# Ruling out fractional charges with products of consecutive integers: 6 electrons in 5 orbitals of cyanic acid with its O–C bond stretched to 2.05 Å

Cyanic acid (CHNO, SMILES OC#N), with its O–C bond stretched from 1.28 to 2.05 Å. Bond lengths in Å: C–N 1.14. We keep 6 electrons in 5 atom-centred combinations of RHF/cc-pVDZ orbitals, and freeze the other 16. They are 1 = p(O→C), 2 = sp(C→O), 3 = sp(N), 4 = pz(C), 5 = pz(N). Only h_pp and the Coulomb integrals (pp|qq) are kept, with the mean field of the other repulsion integrals included in h.

H = Σ h_pq E_pq + ½ Σ (pq|rs) (E_pq E_rs − δ_qr E_ps), where E_pq = a†_p↑ a_q↑ + a†_p↓ a_q↓. It is defined by these rounded integrals, in millihartree, with h_pq = h_qp and (pq|rs) = (qp|rs) = (rs|pq). Any others are zero.
h11 = −1791, h22 = −2460, h33 = −2860, h44 = −2305, h55 = −2723
(11|11) = 818, (11|22) = 353, (11|33) = 157, (11|44) = 268, (11|55) = 175, (22|22) = 714, (22|33) = 273, (22|44) = 577, (22|55) = 319, (33|33) = 776, (33|44) = 324, (33|55) = 665, (44|44) = 636, (44|55) = 387, (55|55) = 751

Proved bounds with decimals are rounded down, and the gaps between bounds come from the printed numbers. Means, estimates and other approximate numbers below are rounded one at a time, so a list of them can miss its exact total in the last digit, and one that shows as zero may just be small. The bounds and gains that are used to compare choices come from unrounded coefficients, so a proof with rounded ones can differ from them. Choices that are combined are tuned again together, so their gains do not simply add.

With no hopping, H depends only on the occupations n_p, which are 0, 1 or 2 and add up to 6:
H = Σ h_pp n_p + ½ Σ (pp|pp) n_p (n_p − 1) + Σ_{p<q} (pp|qq) n_p n_q.
Its lowest value E belongs to the best way of assigning whole electrons to the atoms' orbitals. Finding that is hard in general, and a lower bound that is to stay tight as a real molecule's bonds are pulled apart has to solve a problem of this type. The aim is to prove which assignment is best without listing them all.

## Letting the occupations be any real numbers

Eliminate n5 with the total, and complete the square in each of the others. The weights are all positive, and the constant that is left gives E ≥ −9450.3. All the squares vanish when every orbital has the same potential, as in electronegativity equalization, which happens at
n ≈ (0.98, 1.99, 2.64, −0.06, 0.45).

## A good assignment

Rounding these so as to keep their total gives the occupations 12201, with the energy −9409. Now try moving one electron at a time.
From 12201, the best moves change the energy by 103 for 2 → 4, 380 for 2 → 5, 222 for 3 → 5 and 345 for 5 → 4. None of them lowers it, so E ≤ −9409.

## Using that they are integers

Any sum q of occupations, with signs, is an integer, so (q − k)(q − k − 1) ≥ 0 for every integer k. Products of any two of the n_p and 2 − n_p are nonnegative too. We may subtract positive multiples of these from H, so long as its quadratic part stays positive, and complete the squares again. A product can help only if it is negative where the bound is now reached. And if the proof is to be exact, the product must be zero for the best assignment.

So in each round we use the unrounded occupations to evaluate (q − k)(q − k − 1) for every short sum q, with the k that makes it lowest, and every product of two of the n_p and 2 − n_p. Each table below has up to ten of the negative ones, picked to favour those that are short, strongly negative, and zero for our assignment. Rounding their tuned multiples can make the quadratic part negative, so we try five choices of safety margin and number of decimals, and keep the first whose bound rounds up to the highest integer.

## Round 1

With sums of up to three occupations, there are 110 products to choose from.

| product | its value there | gain, if it alone is added (computed) |
| --- | --- | --- |
| (2 − n3)(2 − n4) | −1.33 | 40 |
| (n3 − 2)(n3 − 3) | −0.23 | 12 |
| n3 (2 − n3) | −1.70 | 40 |
| n5 (n5 − 1) | −0.25 | 16 |
| (n1 + n3 − 3)(n1 + n3 − 4) | −0.24 | 12 |
| (n1 + n5 − 1)(n1 + n5 − 2) | −0.24 | 12 |
| (n2 + n3 − 4)(n2 + n3 − 5) | −0.23 | 6 |
| (n2 + n5 − 2)(n2 + n5 − 3) | −0.25 | 7 |
| (n3 + n4 − 2)(n3 + n4 − 3) | −0.24 | 7 |
| (n4 + n5)(n4 + n5 − 1) | −0.24 | 8 |

Each of these is zero for 12201.

Tuning all the multiples together, and leaving out those that add little, subtract
62 n3 (2 − n3)
Completing the squares exactly then gives E ≥ −9410.4.

## Round 2

With the best multiples, the squares now vanish at n ≈ (1.01, 2.02, 2.00, −0.09, 1.06).

| product | its value there | gain, if it alone is added (computed) |
| --- | --- | --- |
| (n5 − 1)(n5 − 2) | −0.06 | 1 |
| n2 n4 | −0.18 | 1 |
| n4 (2 − n4) | −0.19 | 1 |
| n4 (n4 + 1) | −0.08 | 1 |
| (n1 − n4 − 1)(n1 − n4 − 2) | −0.09 | 1 |
| (n2 − n4 − 2)(n2 − n4 − 3) | −0.10 | 0 |
| (n3 + n4 − 1)(n3 + n4 − 2) | −0.08 | 1 |
| (n4 − n5 + 2)(n4 − n5 + 1) | −0.13 | 1 |
| (n1 + n5 − n4 − 2)(n1 + n5 − n4 − 3) | −0.14 | 1 |
| (n2 + n5 − n4 − 3)(n2 + n5 − n4 − 4) | −0.14 | 1 |

Each of these is zero for 12201.

Tuning all the multiples together, and leaving out those that add little, subtract in all
77 n3 (2 − n3) + 29(n5 − 1)(n5 − 2) + 8(n1 − n4 − 1)(n1 − n4 − 2)
Completing the squares exactly then gives E ≥ −9409.1.

## Result

Every assignment has an integer energy, so the bound can be rounded up. That proves that E = −9409 exactly for this Hamiltonian, and that no assignment is better than 12201. Letting the occupations be any real numbers made the first bound too low by about 41 millihartree.

# The same method for 7 electrons in 6 orbitals of HC≡C···H···NH₂ with H1 1.06 Å from C2 and 2.30 Å from N

The reacting complex HC≡C···H···NH₂, with H1 1.06 Å from C2 and 2.30 Å from N, in a straight line. Bond lengths in Å: N–H6 1.01. We keep 7 electrons in 6 atom-centred combinations of ROHF/cc-pVDZ orbitals of the doublet, and freeze the other 16. They are 1 = sp(N→H6), 2 = s(H6), 3 = sp(N), 4 = s(H1), 5 = sp(C2→H1), 6 = p(N). Only h_pp and the Coulomb integrals (pp|qq) are kept, with the mean field of the other repulsion integrals included in h.

H = Σ h_pq E_pq + ½ Σ (pq|rs) (E_pq E_rs − δ_qr E_ps), where E_pq = a†_p↑ a_q↑ + a†_p↓ a_q↓. It is defined by these rounded integrals, in millihartree, with h_pq = h_qp and (pq|rs) = (qp|rs) = (rs|pq). Any others are zero.
h11 = −3623, h22 = −2393, h33 = −3477, h44 = −2057, h55 = −1963, h66 = −3308
(11|11) = 942, (11|22) = 530, (11|33) = 640, (11|44) = 233, (11|55) = 170, (11|66) = 689, (22|22) = 784, (22|33) = 365, (22|44) = 193, (22|55) = 149, (22|66) = 405, (33|33) = 763, (33|44) = 267, (33|55) = 188, (33|66) = 617, (44|44) = 839, (44|55) = 526, (44|66) = 246, (55|55) = 846, (55|66) = 176, (66|66) = 678

With no hopping, H depends only on the occupations n_p, which are 0, 1 or 2 and add up to 7:
H = Σ h_pp n_p + ½ Σ (pp|pp) n_p (n_p − 1) + Σ_{p<q} (pp|qq) n_p n_q.
Its lowest value E belongs to the best way of assigning whole electrons to the atoms' orbitals.

## Letting the occupations be any real numbers

Eliminate n6 with the total, and complete the square in each of the others. The weights are all positive, and the constant that is left gives E ≥ −12178.2. All the squares vanish when every orbital has the same potential, as in electronegativity equalization, which happens at
n ≈ (1.26, 0.65, 2.28, 0.51, 1.33, 0.99).

## A good assignment

Rounding these so as to keep their total gives the occupations 112111, with the energy −12064. Now try moving one electron at a time.
From 112111, the best moves change the energy by 77 for 2 → 1, 101 for 2 → 6, 79 for 4 → 5 and 90 for 6 → 1. None of them lowers it, so E ≤ −12064.

## Round 1

With sums of up to four occupations, there are 302 products to choose from.

| product | its value there | gain, if it alone is added (computed) |
| --- | --- | --- |
| (n1 − 1)(n1 − 2) | −0.19 | 7 |
| (n3 − 2)(n3 − 3) | −0.20 | 8 |
| (n5 − 1)(n5 − 2) | −0.22 | 30 |
| n2 (n2 − 1) | −0.23 | 34 |
| n3 (2 − n3) | −0.63 | 8 |
| n4 (n4 − 1) | −0.25 | 60 |
| (n1 + n3 − 3)(n1 + n3 − 4) | −0.25 | 12 |
| (n1 + n5 − 2)(n1 + n5 − 3) | −0.24 | 13 |
| (n3 + n5 − 3)(n3 + n5 − 4) | −0.24 | 12 |
| (n4 + n6 − 1)(n4 + n6 − 2) | −0.25 | 12 |

Each of these is zero for 112111.

Tuning all the multiples together, and leaving out those that add little, subtract
181 n2 (n2 − 1) + 30 n3 (2 − n3) + 225 n4 (n4 − 1) + 38(n1 + n5 − 2)(n1 + n5 − 3)
Completing the squares exactly then gives E ≥ −12071.5.

## Round 2

With the best multiples the quadratic part becomes flat in some directions, so the bound is now reached on a whole line or plane, and what matters is a product's mean over a distribution there. The distribution that the products so far can't rule out has means and variances of about
(1.03, 1.00, 2.00, 0.52, 1.24, 1.22) and (0.01, 0.00, 0.00, 0.25, 0.12, 0.00).

| product | its mean there | gain, if it alone is added (computed) |
| --- | --- | --- |
| (n6 − 1)(n6 − 2) | −0.17 | 3 |
| (n1 + n6 − 2)(n1 + n6 − 3) | −0.18 | 7 |
| (n1 − n6 + 1)(n1 − n6) | −0.14 | 0 |
| (n2 + n6 − 2)(n2 + n6 − 3) | −0.17 | 2 |
| (n2 − n6 + 1)(n2 − n6) | −0.16 | 2 |
| (n3 + n6 − 3)(n3 + n6 − 4) | −0.17 | 3 |
| (n3 − n6)(n3 − n6 − 1) | −0.16 | 2 |
| (n4 + n5 − 1)(n4 + n5 − 2) | −0.16 | 7 |
| (n5 + n6 − 2)(n5 + n6 − 3) | −0.15 | 1 |
| (n4 + n5 − n6)(n4 + n5 − n6 − 1) | −0.23 | 5 |

Each of these is zero for 112111.

Tuning all the multiples together, and leaving out those that add little, subtract in all
152 n2 (n2 − 1) + 55 n3 (2 − n3) + 207 n4 (n4 − 1) + 31(n1 + n5 − 2)(n1 + n5 − 3) + 73(n1 + n6 − 2)(n1 + n6 − 3) + 34(n4 + n5 − 1)(n4 + n5 − 2)
Completing the squares exactly then gives E ≥ −12064.1.

## Result

Every assignment has an integer energy, so the bound can be rounded up. That proves that E = −12064 exactly for this Hamiltonian, and that no assignment is better than 112111. Letting the occupations be any real numbers made the first bound too low by about 114 millihartree.

# The same method for 7 electrons in 6 orbitals of HC≡C···H···NH₂ with H1 1.17 Å from C2 and 1.41 Å from N

The reacting complex HC≡C···H···NH₂, with H1 1.17 Å from C2 and 1.41 Å from N, in a straight line. Bond lengths in Å: N–H6 1.01. We keep 7 electrons in 6 atom-centred combinations of ROHF/cc-pVDZ orbitals of the doublet, and freeze the other 16. They are 1 = sp(N→H6), 2 = s(H6), 3 = sp(N), 4 = s(H1), 5 = sp(C2→H1), 6 = p(N). Only h_pp and the Coulomb integrals (pp|qq) are kept, with the mean field of the other repulsion integrals included in h.

H = Σ h_pq E_pq + ½ Σ (pq|rs) (E_pq E_rs − δ_qr E_ps), where E_pq = a†_p↑ a_q↑ + a†_p↓ a_q↓. It is defined by these rounded integrals, in millihartree, with h_pq = h_qp and (pq|rs) = (qp|rs) = (rs|pq). Any others are zero.
h11 = −3836, h22 = −2508, h33 = −3769, h44 = −2644, h55 = −2244, h66 = −3559
(11|11) = 938, (11|22) = 530, (11|33) = 661, (11|44) = 350, (11|55) = 226, (11|66) = 706, (22|22) = 788, (22|33) = 370, (22|44) = 258, (22|55) = 188, (22|66) = 410, (33|33) = 811, (33|44) = 414, (33|55) = 255, (33|66) = 647, (44|44) = 881, (44|55) = 514, (44|66) = 373, (55|55) = 812, (55|66) = 234, (66|66) = 707

With no hopping, H depends only on the occupations n_p, which are 0, 1 or 2 and add up to 7:
H = Σ h_pp n_p + ½ Σ (pp|pp) n_p (n_p − 1) + Σ_{p<q} (pp|qq) n_p n_q.
Its lowest value E belongs to the best way of assigning whole electrons to the atoms' orbitals.

## Letting the occupations be any real numbers

Eliminate n6 with the total, and complete the square in each of the others. The weights are all positive, and the constant that is left gives E ≥ −13165.9. All the squares vanish when every orbital has the same potential, as in electronegativity equalization, which happens at
n ≈ (1.31, 0.65, 2.21, 0.40, 1.40, 1.02).

## A good assignment

Rounding these so as to keep their total gives the occupations 112111, with the energy −13035. Now try moving one electron at a time.
From 112111, the best moves change the energy by 88 for 2 → 1, 47 for 4 → 5, 113 for 4 → 6 and 72 for 6 → 1. None of them lowers it, so E ≤ −13035.

## Round 1

With sums of up to four occupations, there are 302 products to choose from.

| product | its value there | gain, if it alone is added (computed) |
| --- | --- | --- |
| (n1 − 1)(n1 − 2) | −0.21 | 10 |
| (n3 − 2)(n3 − 3) | −0.17 | 5 |
| (n5 − 1)(n5 − 2) | −0.24 | 45 |
| n2 (n2 − 1) | −0.23 | 33 |
| n4 (n4 − 1) | −0.24 | 38 |
| (n1 + n3 − 3)(n1 + n3 − 4) | −0.25 | 13 |
| (n3 + n4 − 2)(n3 + n4 − 3) | −0.24 | 13 |
| (n3 + n5 − 3)(n3 + n5 − 4) | −0.24 | 12 |
| (n4 + n6 − 1)(n4 + n6 − 2) | −0.24 | 9 |
| (n5 + n6 − 2)(n5 + n6 − 3) | −0.24 | 9 |

Each of these is zero for 112111.

Tuning all the multiples together, and leaving out those that add little, subtract
34(n1 − 1)(n1 − 2) + 51(n3 − 2)(n3 − 3) + 146(n5 − 1)(n5 − 2) + 156 n2 (n2 − 1) + 165 n4 (n4 − 1)
Completing the squares exactly then gives E ≥ −13055.3.

## Round 2

With the best multiples the quadratic part becomes flat in some directions, so the bound is now reached on a whole line or plane, and what matters is a product's mean over a distribution there. The distribution that the products so far can't rule out has means and variances of about
(1.00, 1.00, 2.03, 0.49, 1.19, 1.29) and (0.00, 0.00, 0.03, 0.25, 0.15, 0.00).

| product | its mean there | gain, if it alone is added (computed) |
| --- | --- | --- |
| (n6 − 1)(n6 − 2) | −0.21 | 6 |
| (n1 + n6 − 2)(n1 + n6 − 3) | −0.21 | 6 |
| (n1 − n6 + 1)(n1 − n6) | −0.20 | 2 |
| (n2 + n6 − 2)(n2 + n6 − 3) | −0.21 | 4 |
| (n2 − n6 + 1)(n2 − n6) | −0.21 | 5 |
| (n3 + n6 − 3)(n3 + n6 − 4) | −0.19 | 4 |
| (n3 − n6)(n3 − n6 − 1) | −0.17 | 1 |
| (n4 + n5 − 1)(n4 + n5 − 2) | −0.21 | 20 |
| (n1 + n2 + n6 − 3)(n1 + n2 + n6 − 4) | −0.21 | 6 |
| (n3 + n4 + n5 − 3)(n3 + n4 + n5 − 4) | −0.21 | 6 |

Each of these is zero for 112111.

Tuning all the multiples together, and leaving out those that add little, subtract in all
43(n1 − 1)(n1 − 2) + 62(n3 − 2)(n3 − 3) + 155(n5 − 1)(n5 − 2) + 196 n2 (n2 − 1) + 132 n4 (n4 − 1) + 127(n4 + n5 − 1)(n4 + n5 − 2) + 43(n3 + n4 + n5 − 3)(n3 + n4 + n5 − 4)
Completing the squares exactly then gives E ≥ −13035.6.

## Result

Every assignment has an integer energy, so the bound can be rounded up. That proves that E = −13035 exactly for this Hamiltonian, and that no assignment is better than 112111. Letting the occupations be any real numbers made the first bound too low by about 131 millihartree.

# The same method for 7 electrons in 6 orbitals of HC≡C···H···NH₂ with H1 1.28 Å from C2 and 1.24 Å from N

The reacting complex HC≡C···H···NH₂, with H1 1.28 Å from C2 and 1.24 Å from N, in a straight line. Bond lengths in Å: N–H6 1.01. We keep 7 electrons in 6 atom-centred combinations of ROHF/cc-pVDZ orbitals of the doublet, and freeze the other 16. They are 1 = sp(N→H6), 2 = s(H6), 3 = sp(N), 4 = s(H1), 5 = sp(C2→H1), 6 = p(N). Only h_pp and the Coulomb integrals (pp|qq) are kept, with the mean field of the other repulsion integrals included in h.

H = Σ h_pq E_pq + ½ Σ (pq|rs) (E_pq E_rs − δ_qr E_ps), where E_pq = a†_p↑ a_q↑ + a†_p↓ a_q↓. It is defined by these rounded integrals, in millihartree, with h_pq = h_qp and (pq|rs) = (qp|rs) = (rs|pq). Any others are zero.
h11 = −3891, h22 = −2531, h33 = −3852, h44 = −2768, h55 = −2272, h66 = −3621
(11|11) = 938, (11|22) = 530, (11|33) = 672, (11|44) = 379, (11|55) = 232, (11|66) = 711, (22|22) = 789, (22|33) = 372, (22|44) = 272, (22|55) = 193, (22|66) = 411, (33|33) = 837, (33|44) = 452, (33|55) = 264, (33|66) = 661, (44|44) = 879, (44|55) = 490, (44|66) = 402, (55|55) = 777, (55|66) = 240, (66|66) = 716

With no hopping, H depends only on the occupations n_p, which are 0, 1 or 2 and add up to 7:
H = Σ h_pp n_p + ½ Σ (pp|pp) n_p (n_p − 1) + Σ_{p<q} (pp|qq) n_p n_q.
Its lowest value E belongs to the best way of assigning whole electrons to the atoms' orbitals.

## Letting the occupations be any real numbers

Eliminate n6 with the total, and complete the square in each of the others. The weights are all positive, and the constant that is left gives E ≥ −13388.5. All the squares vanish when every orbital has the same potential, as in electronegativity equalization, which happens at
n ≈ (1.35, 0.64, 2.12, 0.37, 1.45, 1.06).

## A good assignment

Rounding these so as to keep their total gives the occupations 112021, with the energy −13229. Now try moving one electron at a time.
From 112021, the best moves change the energy by 26 for 2 → 1, 68 for 2 → 6, −19 for 5 → 4 and 81 for 5 → 6. Take 5 → 4.
From 112111, the best moves change the energy by 94 for 2 → 1, 19 for 4 → 5, 100 for 4 → 6 and 67 for 6 → 1. None of them lowers it, so E ≤ −13248.

## Round 1

With sums of up to four occupations, there are 302 products to choose from.

| product | its value there | gain, if it alone is added (computed) |
| --- | --- | --- |
| (n1 − 1)(n1 − 2) | −0.23 | 13 |
| (n5 − 1)(n5 − 2) | −0.25 | 60 |
| n2 (n2 − 1) | −0.23 | 35 |
| n4 (n4 − 1) | −0.23 | 32 |
| (n1 + n3 − 3)(n1 + n3 − 4) | −0.25 | 13 |
| (n1 + n6 − 2)(n1 + n6 − 3) | −0.24 | 14 |
| (n3 + n4 − 2)(n3 + n4 − 3) | −0.25 | 22 |
| (n3 + n5 − 3)(n3 + n5 − 4) | −0.24 | 14 |
| (n4 + n6 − 1)(n4 + n6 − 2) | −0.24 | 9 |
| (n5 + n6 − 2)(n5 + n6 − 3) | −0.25 | 12 |

Each of these is zero for 112111.

Tuning all the multiples together, and leaving out those that add little, subtract
14(n1 − 1)(n1 − 2) + 200(n5 − 1)(n5 − 2) + 127 n2 (n2 − 1) + 121 n4 (n4 − 1) + 40(n1 + n3 − 3)(n1 + n3 − 4) + 44(n1 + n6 − 2)(n1 + n6 − 3)
Completing the squares exactly then gives E ≥ −13267.7.

## Round 2

With the best multiples the quadratic part becomes flat in some directions, so the bound is now reached on a whole line or plane, and what matters is a product's mean over a distribution there. The distribution that the products so far can't rule out has means and variances of about
(1.05, 0.98, 2.31, 0.34, 1.36, 0.96) and (0.05, 0.02, 0.07, 0.22, 0.23, 0.12).

| product | its mean there | gain, if it alone is added (computed) |
| --- | --- | --- |
| (2 − n3)(2 − n4) | −0.63 | 5 |
| (n3 − 2)(n3 − 3) | −0.15 | 3 |
| n3 (2 − n3) | −0.77 | 7 |
| (n1 + n4 − 1)(n1 + n4 − 2) | −0.17 | 2 |
| (n2 + n3 − 3)(n2 + n3 − 4) | −0.19 | 2 |
| (n3 + n4 − 2)(n3 + n4 − 3) | −0.18 | 2 |
| (n3 + n6 − 3)(n3 + n6 − 4) | −0.19 | 5 |
| (n4 + n5 − 1)(n4 + n5 − 2) | −0.21 | 19 |
| (n4 − n6 + 1)(n4 − n6) | −0.22 | 1 |
| (n5 + n6 − 2)(n5 + n6 − 3) | −0.20 | 1 |

Each of these is zero for 112111.

Tuning all the multiples together, and leaving out those that add little, subtract in all
11(n1 − 1)(n1 − 2) + 180(n5 − 1)(n5 − 2) + 151 n2 (n2 − 1) + 139 n4 (n4 − 1) + 38(n1 + n3 − 3)(n1 + n3 − 4) + 39(n1 + n6 − 2)(n1 + n6 − 3) + 117(n4 + n5 − 1)(n4 + n5 − 2)
Completing the squares exactly then gives E ≥ −13248.1.

## Result

Every assignment has an integer energy, so the bound can be rounded up. That proves that E = −13248 exactly for this Hamiltonian, and that no assignment is better than 112111. Letting the occupations be any real numbers made the first bound too low by about 141 millihartree.

# The same method for 10 electrons in 10 orbitals of the singlet N[Si][SiH3]

The singlet H₅NSi₂ (SMILES N[Si][SiH3], with its heavy atoms numbered from the left). Bond lengths in Å: N–Si2 1.72; Si2–Si3 2.29; Si3–H6, Si3–H7, Si3–H8 1.48. We keep 10 electrons in 10 atom-centred combinations of RHF/cc-pVDZ orbitals, and freeze the other 30. They are 1 = sp(Si3→H6), 2 = s(H6), 3 = sp(Si2→Si3), 4 = sp(Si3→Si2), 5 = sp(Si3→H7), 6 = s(H7), 7 = sp(Si3→H8), 8 = s(H8), 9 = p(N), 10 = p(Si2). Only h_pp and the Coulomb integrals (pp|qq) are kept, with the mean field of the other repulsion integrals included in h.

H = Σ h_pq E_pq + ½ Σ (pq|rs) (E_pq E_rs − δ_qr E_ps), where E_pq = a†_p↑ a_q↑ + a†_p↓ a_q↓. It is defined by these rounded integrals, in units of 5 millihartree, with h_pq = h_qp and (pq|rs) = (qp|rs) = (rs|pq). Any others are zero.
h1,1 = −582, h2,2 = −523, h3,3 = −496, h4,4 = −607, h5,5 = −583, h6,6 = −524, h7,7 = −583, h8,8 = −524, h9,9 = −461, h10,10 = −425
(1,1|1,1) = 94, (1,1|2,2) = 79, (1,1|3,3) = 47, (1,1|4,4) = 75, (1,1|5,5) = 78, (1,1|6,6) = 57, (1,1|7,7) = 78, (1,1|8,8) = 57, (1,1|9,9) = 31, (1,1|10,10) = 37, (2,2|2,2) = 157, (2,2|3,3) = 35, (2,2|4,4) = 54, (2,2|5,5) = 58, (2,2|6,6) = 44, (2,2|7,7) = 58, (2,2|8,8) = 44, (2,2|9,9) = 27, (2,2|10,10) = 29, (3,3|3,3) = 96, (3,3|4,4) = 67, (3,3|5,5) = 49, (3,3|6,6) = 39, (3,3|7,7) = 49, (3,3|8,8) = 39, (3,3|9,9) = 53, (3,3|10,10) = 73, (4,4|4,4) = 98, (4,4|5,5) = 76, (4,4|6,6) = 55, (4,4|7,7) = 76, (4,4|8,8) = 55, (4,4|9,9) = 39, (4,4|10,10) = 49, (5,5|5,5) = 91, (5,5|6,6) = 78, (5,5|7,7) = 78, (5,5|8,8) = 58, (5,5|9,9) = 30, (5,5|10,10) = 39, (6,6|6,6) = 156, (6,6|7,7) = 58, (6,6|8,8) = 44, (6,6|9,9) = 25, (6,6|10,10) = 33, (7,7|7,7) = 91, (7,7|8,8) = 78, (7,7|9,9) = 30, (7,7|10,10) = 39, (8,8|8,8) = 156, (8,8|9,9) = 25, (8,8|10,10) = 33, (9,9|9,9) = 131, (9,9|10,10) = 53, (10,10|10,10) = 77

With no hopping, H depends only on the occupations n_p, which are 0, 1 or 2 and add up to 10:
H = Σ h_pp n_p + ½ Σ (pp|pp) n_p (n_p − 1) + Σ_{p<q} (pp|qq) n_p n_q.
Its lowest value E belongs to the best way of assigning whole electrons to the atoms' orbitals.

## Letting the occupations be any real numbers

Eliminate n10 with the total, and complete the square in each of the others. The weights are all positive, and the constant that is left gives E ≥ −3047.49. All the squares vanish when every orbital has the same potential, as in electronegativity equalization, which happens at
n ≈ (0.68, 1.17, 0.45, 1.95, 0.46, 1.21, 0.46, 1.21, 1.80, 0.62).

## A good assignment

Rounding these so as to keep their total gives the occupations 1102110121, with the energy −3034. Now try moving one electron at a time.
From 1102110121, the best moves change the energy by 2 for 1 → 7, 9 for 4 → 7, 0 for 5 → 7 and 3 for 10 → 3. None of them lowers it, so E ≤ −3034.

## Round 1

With sums of up to four occupations, there are 2450 products to choose from.

| product | its value there | gain, if it alone is added (computed) |
| --- | --- | --- |
| (n2 − 1)(n2 − 2) | −0.14 | 1.2 |
| (n6 − 1)(n6 − 2) | −0.17 | 1.9 |
| (n8 − 1)(n8 − 2) | −0.17 | 1.9 |
| (n9 − 1)(n9 − 2) | −0.16 | 2.0 |
| n1 (n1 − 1) | −0.22 | 0.8 |
| n10 (n10 − 1) | −0.24 | 1.5 |
| n3 (n3 − 1) | −0.25 | 2.0 |
| n5 (n5 − 1) | −0.25 | 1.3 |
| n7 (n7 − 1) | −0.25 | 1.3 |
| (n1 + n9 − 2)(n1 + n9 − 3) | −0.25 | 1.6 |

Each of these is zero for 1102110121.

Tuning all the multiples together, and leaving out those that add little, subtract
9.3(n2 − 1)(n2 − 2) + 17.3(n6 − 1)(n6 − 2) + 17.3(n8 − 1)(n8 − 2) + 21.6(n9 − 1)(n9 − 2) + 5.1 n1 (n1 − 1) + 6.5 n10 (n10 − 1) + 4.4 n3 (n3 − 1) + 3.9 n5 (n5 − 1) + 3.9 n7 (n7 − 1)
Completing the squares exactly then gives E ≥ −3035.61.

## Round 2

With the best multiples the quadratic part becomes flat in some directions, so the bound is now reached on a whole line or plane, and what matters is a product's mean over a distribution there. The distribution that the products so far can't rule out has means and variances of about
(0.94, 1.00, 0.08, 1.89, 0.58, 1.02, 0.58, 1.02, 2.00, 0.90) and (0.05, 0.00, 0.08, 0.01, 0.24, 0.02, 0.24, 0.02, 0.00, 0.09).

| product | its mean there | gain, if it alone is added (computed) |
| --- | --- | --- |
| (n4 − 1)(n4 − 2) | −0.09 | 0.1 |
| (n2 + n4 − 2)(n2 + n4 − 3) | −0.09 | 0.1 |
| (n4 + n9 − 3)(n4 + n9 − 4) | −0.10 | 0.1 |
| (n5 + n6 − 1)(n5 + n6 − 2) | −0.11 | 0.4 |
| (n7 + n8 − 1)(n7 + n8 − 2) | −0.11 | 0.4 |
| (n5 + n6 − n8)(n5 + n6 − n8 − 1) | −0.17 | 0.3 |
| (n6 − n7 − n8 + 1)(n6 − n7 − n8) | −0.17 | 0.3 |
| (n1 + n5 + n6 − n8 − 1)(n1 + n5 + n6 − n8 − 2) | −0.19 | 0.2 |
| (n4 + n5 + n6 − n8 − 2)(n4 + n5 + n6 − n8 − 3) | −0.19 | 0.2 |
| (n4 + n7 + n8 − n6 − 2)(n4 + n7 + n8 − n6 − 3) | −0.19 | 0.2 |

Each of these is zero for 1102110121.

Tuning all the multiples together, and leaving out those that add little, subtract in all
12(n2 − 1)(n2 − 2) + 18(n6 − 1)(n6 − 2) + 18(n8 − 1)(n8 − 2) + 21(n9 − 1)(n9 − 2) + 4 n1 (n1 − 1) + 8 n10 (n10 − 1) + n3 (n3 − 1) + (n4 + n9 − 3)(n4 + n9 − 4) + 4(n5 + n6 − 1)(n5 + n6 − 2) + 4(n7 + n8 − 1)(n7 + n8 − 2) + 2(n4 + n5 + n6 − n8 − 2)(n4 + n5 + n6 − n8 − 3) + 2(n4 + n7 + n8 − n6 − 2)(n4 + n7 + n8 − n6 − 3)
Completing the squares exactly then gives E ≥ −3034.96.

## Result

Every assignment has an integer energy, so the bound can be rounded up. That proves that E = −3034 exactly for this Hamiltonian, and that no assignment is better than 1102110121. Letting the occupations be any real numbers made the first bound too low by about 67 millihartree.